Temple and Lehmann bounds for the attractive Hellmann potential in the g wave

In the continuum in three dimensions, H = −½∇² + V(r) in atomic units, with V(r) = −(1 + e^(−r))/r. Bound the lowest level E with ℓ = 4, using N-term polynomials in r times r⁵ e^(−0.2r) or in r² times r⁵ e^(−0.0035r²) as reduced radial functions. Errors are relative to the binding energy.

Bounds are rounded outwards (lower ones down, upper ones up), and Temple's parameter ρ is rounded down. Errors and the gap come from the printed numbers.

Temple's bound, E ≥ ⟨H⟩ − σ²/(ρ − ⟨H⟩) with σ² = ⟨H²⟩ − ⟨H⟩², follows from (H − E)(H − ρ) ≥ 0. It needs a ρ above ⟨H⟩ and no higher than the rest of this sector's spectrum. Interval arithmetic shows V + 10/r² ≥ −0.011676 + 0.0031782192/sinh²(0.031r) − 0.0300199102 sech²(0.031r). That Pöschl–Teller potential, a constant plus ½[α²s(s − 1)/sinh²(αr) − α²b(b + 1) sech²(αr)] with α = 0.031, s = 3.12 and b = 7.42, adds ½[−α²(b − s − 2n)²] to that constant for n nodes. It therefore has its second level at −0.011676 + ½[−(0.031·2.3)²] ≈ −0.014218, so take ρ = −0.0143. For reference, node counting gives −0.0200001455 < E < −0.0200001454. The tables give the N-term Ritz upper bound, that state's variance and Temple bound, and Lehmann's lower bound. Brackets give errors from the middle of the node count's interval.

For u = r⁵ e^(−0.2r), Hu/u = −0.02 − e^(−r)/r. ⟨e^(−r)/r⟩ = 1024/7061881225 ≈ 1.45004×10⁻⁷, so ⟨H⟩ ≈ −0.02000014500. The square is 0.0004 + 0.04e^(−r)/r + e^(−2r)/r², so ⟨H²⟩ ≈ 0.0004000000 + 0.0000000058 + 0.0000000002 ≈ 0.0004000060 and σ² ≈ 1.76386×10⁻¹⁰, from unrounded values. Temple subtracts (1.76386×10⁻¹⁰)/0.00570015 ≈ 3.094×10⁻⁸.
With u normalized and ru added, the matrices of 1, H and H² are S ≈ [[1, 27.5], [27.5, 825]], H ≈ [[−0.0200001, −0.550001], [−0.550001, −16]] and G ≈ [[0.000400006, 0.0110001], [0.0110001, 0.314446]]. From the unrounded entries, Ritz's equation is λ² + 0.03272830255λ + 0.0002545649964 ≈ 0. Lehmann's bound, the best Temple bound in the span, is the root below ρ of det(G − ρH − λ(H − ρS)), here λ² + 0.0252744915λ + 0.000105487246 ≈ 0.
N | Ritz | its σ² | its Temple bound | Lehmann
1 | −0.02000014500 (2.2×10⁻⁶%) | 1.76×10⁻¹⁰ | −0.020000176 (0.00015%) | −0.020000176 (0.00015%)
2 | −0.02000014502 (2.1×10⁻⁶%) | 1.76×10⁻¹⁰ | −0.020000176 (0.00015%) | −0.020000176 (0.00015%)
3 | −0.02000014504 (2.0×10⁻⁶%) | 1.74×10⁻¹⁰ | −0.020000176 (0.00015%) | −0.020000175 (0.00015%)
At N = 3, the Ritz state's innermost 1% of probability carries over 99% of σ², and its outermost 1% carries under 1%. The node count's ρ = −0.01389 would take Lehmann's bound to −0.020000173 (0.00014%).

For u = r⁵ e^(−0.0035r²), Hu/u = −1/r + 0.0385 − 0.0000245r² − e^(−r)/r. ⟨1/r⟩ = 64√70/(7875√π) ≈ 0.0383622, ⟨r²⟩ = 5500/7 ≈ 785.714 and ⟨e^(−r)/r⟩ ≈ 9.96041×10⁻⁹, so ⟨H⟩ ≈ −0.0191122. The square is 1/r² − 0.077/r + 0.00148225 + 0.000049r − 0.0000018865r² + 0.00000000060025r⁴ + 2e^(−r)/r² − 0.077e^(−r)/r + 0.000049r e^(−r) + e^(−2r)/r², so ⟨H²⟩ ≈ 0.0015555556 − 0.0029538893 + 0.0014822500 + 0.0013426770 − 0.0014822500 + 0.0004379375 + 0.0000000025 − 0.0000000008 + 4×10⁻¹¹ + 4×10⁻¹² ≈ 0.0003822825 and σ² ≈ 0.000017006. Temple subtracts 0.000017006/0.0048122 ≈ 0.003534.
Adding r²u gives S ≈ [[1, 785.714], [785.714, 729592]], H ≈ [[−0.0191122, −15.0266], [−15.0266, −12978.1]] and G ≈ [[0.000382282, 0.298276], [0.298276, 249.789]]. From the unrounded entries, Ritz's equation is λ² + 0.0294807λ + 0.000198164 ≈ 0. Lehmann's is λ² + 0.0216551λ − 0.0000196113 ≈ 0.
N | Ritz | its σ² | its Temple bound | Lehmann
1 | −0.01911 (4.5%) | 0.0000170 | −0.0227 (13%) | −0.0227 (13%)
2 | −0.01911 (4.5%) | 0.0000170 | −0.0227 (13%) | −0.0226 (13%)
3 | −0.01978 (1.1%) | 8.18×10⁻⁶ | −0.0213 (6.5%) | −0.02082 (4.1%)
4 | −0.01979 (1.1%) | 7.98×10⁻⁶ | −0.0213 (6.5%) | −0.02081 (4.0%)
6 | −0.019932 (0.34%) | 4.40×10⁻⁶ | −0.02072 (3.6%) | −0.02041 (2.0%)
8 | −0.019972 (0.14%) | 2.60×10⁻⁶ | −0.02044 (2.2%) | −0.02024 (1.2%)
At N = 8 (1.3 s), the Ritz state's innermost 1% of probability carries 62% of σ², and its outermost 1% carries 4%.

With ρ = −0.0143, the tables give at best −0.020000175 ≤ E ≤ −0.02000014504, a gap of 0.00015%.